Closed-form bounds for teropyrene in the Hubbard model

The molecule is C₃₆H₁₈, with the SMILES c1cc2ccc3c4ccc5c6ccc7cccc8ccc(c9ccc(c%10ccc(c1)c2c3%10)c4c59)c6c78. Its 36 carbons, numbered in that order, have one π orbital each, and the 45 bonds are 1–2–…–30, 31–32, 33–34, 35–36, 1–30, 3–31, 6–32, 7–33, 10–34, 11–35, 14–36, 18–36, 21–35, 22–34, 25–33, 26–32 and 29–31. The Hamiltonian is H = −t Σ hᵢⱼ + U Σ nᵢ↑nᵢ↓, where hᵢⱼ = Σσ (c†ᵢσ cⱼσ + h.c.) hops along a bond. Here t = 1 and U = 2, so energies are in units of t.

We bracket E₀, the lowest energy of this finite lattice model with 36 π electrons, from the bond graph and its spectrum. Working figures are rounded, while bounds come from interval arithmetic.

Bounds are rounded outwards (lower ones down, upper ones up), and working figures to the nearest. Gaps and percentages come from the printed bounds.

The graph is bipartite, with the 18 atoms 1, 3, 5, 7, 9, 11, 13, 15, 17, 19, 21, 23, 25, 27, 29, 32, 34 and 36 on one sublattice and 18 on the other, so by Lieb's theorem the ground state has spin 0. Its adjacency matrix A has no zero eigenvalues, and the eigenvalues are ±x, where y = x² solves y¹⁸ − 45y¹⁷ + 918y¹⁶ − … + 2916 = 0. So x = 2.68221, 2.53587, 2.30278, 2, 1.95630, 1.82709, 1.65377, 1.61803, 1.33826, 1.30278, 1 (five times), 0.80011, 0.61803 and 0.20906. Dropping the repulsion gives E₀ ≥ −2Σx ≥ −51.689.

At half filling the repulsion equals Σ(nᵢ − 1)². Give each atom all of its repulsion and half of each hop. Its d neighbours act as one orbital with hopping √d/2, so that star's lowest energy is 0.5 − √(0.25 + d). With 18 of degree 2 and 18 of degree 3, E₀ ≥ −18×1.0000 − 18×1.3028 = −41.4504.

Langer and Mattis's bound splits H − 18 by spin, into two copies of Tσ + 0.5Σsᵢ(nᵢσ − ½), where Tσ is one spin's hopping and sᵢ = 2nᵢ,−σ − 1 = ±1 is conserved. With s the diagonal matrix of those signs, each is at least −½tr√(A² + 0.25 − 0.5(As + sA)). Changing sign on one sublattice reverses only the last term, so by concavity it can be dropped:
E₀ ≥ 18 − tr√(A² + 0.25) ≈ 18 − 2(2.7284 + 2.5847 + 2.3564 + 2.0616 + 2.0192 + 1.8943 + 1.7277 + 1.6935 + 1.4286 + 1.3954 + 5×1.1180 + 0.9435 + 0.7950 + 0.5419) = −37.5204, and the certified bound is E₀ ≥ −37.521.

For upper bounds, let the two spins fill the negative levels of −A with opposite staggered potentials ±Δ. At Δ = 0.05, with ω = √(x² + Δ²), each eigenvalue ±x contributes −x²/ω to the hopping energy and Δ/ω to the total staggered moment.

x | eigenvalues | ω | x²/ω | Δ/ω
2.68221 | 2 | 2.68268 | 2.68174 | 0.01864
2.53587 | 2 | 2.53636 | 2.53538 | 0.01971
2.30278 | 2 | 2.30332 | 2.30224 | 0.02171
2.00000 | 2 | 2.00062 | 1.99938 | 0.02499
1.95630 | 2 | 1.95694 | 1.95566 | 0.02555
1.82709 | 2 | 1.82777 | 1.82641 | 0.02736
1.65377 | 2 | 1.65453 | 1.65301 | 0.03022
1.61803 | 2 | 1.61880 | 1.61726 | 0.03089
1.33826 | 2 | 1.33919 | 1.33733 | 0.03734
1.30278 | 2 | 1.30374 | 1.30182 | 0.03835
1.00000 | 10 | 1.00125 | 0.99875 | 0.04994
0.80011 | 2 | 0.80167 | 0.79855 | 0.06237
0.61803 | 2 | 0.62005 | 0.61602 | 0.08064
0.20906 | 2 | 0.21496 | 0.20332 | 0.23260

The hopping energy is −51.64374, and the moment per atom is m = 0.050004. Each atom's double occupancy is (1 − mᵢ²)/4, and uneven moments only lower the total, so this spin-density wave's repulsion is at most 18(1 − m²) ≈ 17.95499, and E₀ ≤ −33.688. A self-consistent unrestricted determinant reaches −33.699, with |n↑ − n↓| = 0.18 (2, 15, 17, 30), 0.17 (4, 13, 19, 28), 0.15 (8, 9, 23, 24), 0.14 (5, 12, 20, 27), 0.13 (6, 11, 21, 26), 0.11 (1, 7, 10, 16, 22, 25), 0.09 (3, 14, 18, 29) and 0.07 (31, 32, 33, 34, 35, 36) on the atoms in brackets.

The free determinant Φ can also be mixed with Σ(nᵢ↑ − ½)(nᵢ↓ − ½)Φ. Φ's bond orders pᵢⱼ = (sign A)ᵢⱼ are 0.670 (1–2), 0.585 (2–3), 0.514 (3–4), 0.524 (3–31), 0.753 (4–5), 0.540 (5–6), 0.507 (6–7), 0.525 (6–32), 0.548 (7–8), 0.526 (7–33), 0.736 (8–9), 0.536 (31–32) and 0.535 (33–34) up to symmetry. Before rounding, they have Σp⁴ = 5.6463 over all pairs and Σp³ = 9.0552 over bonds. By Wick's theorem the new state has norm² v = (36 + 2×5.6463)/16 = 2.9558, and lies (51.6886 + 2×9.0552)/(4v) = 5.9036 above Φ. This two-state mixture has about −33.6886 + 2.9518 − √(2.9518² + 4v), and gives E₀ ≤ −35.268.

With the two-state mixture, −37.521 ≤ E₀ ≤ −35.268, a gap of 6.4% of that state's binding energy from separate atoms. The ground state is also a trial state at any other U′, with energy E₀ + (U′ − 2)D, where D = Σ⟨nᵢ↑nᵢ↓⟩. Langer and Mattis's bound is −47.466 at U′ = 0.5 and −26.936 at U′ = 4.5, so (−26.936 + 35.268)/2.5 ≤ D ≤ (−35.268 + 47.466)/1.5. The mean double occupancy D/36 therefore lies between 0.092 and 0.226.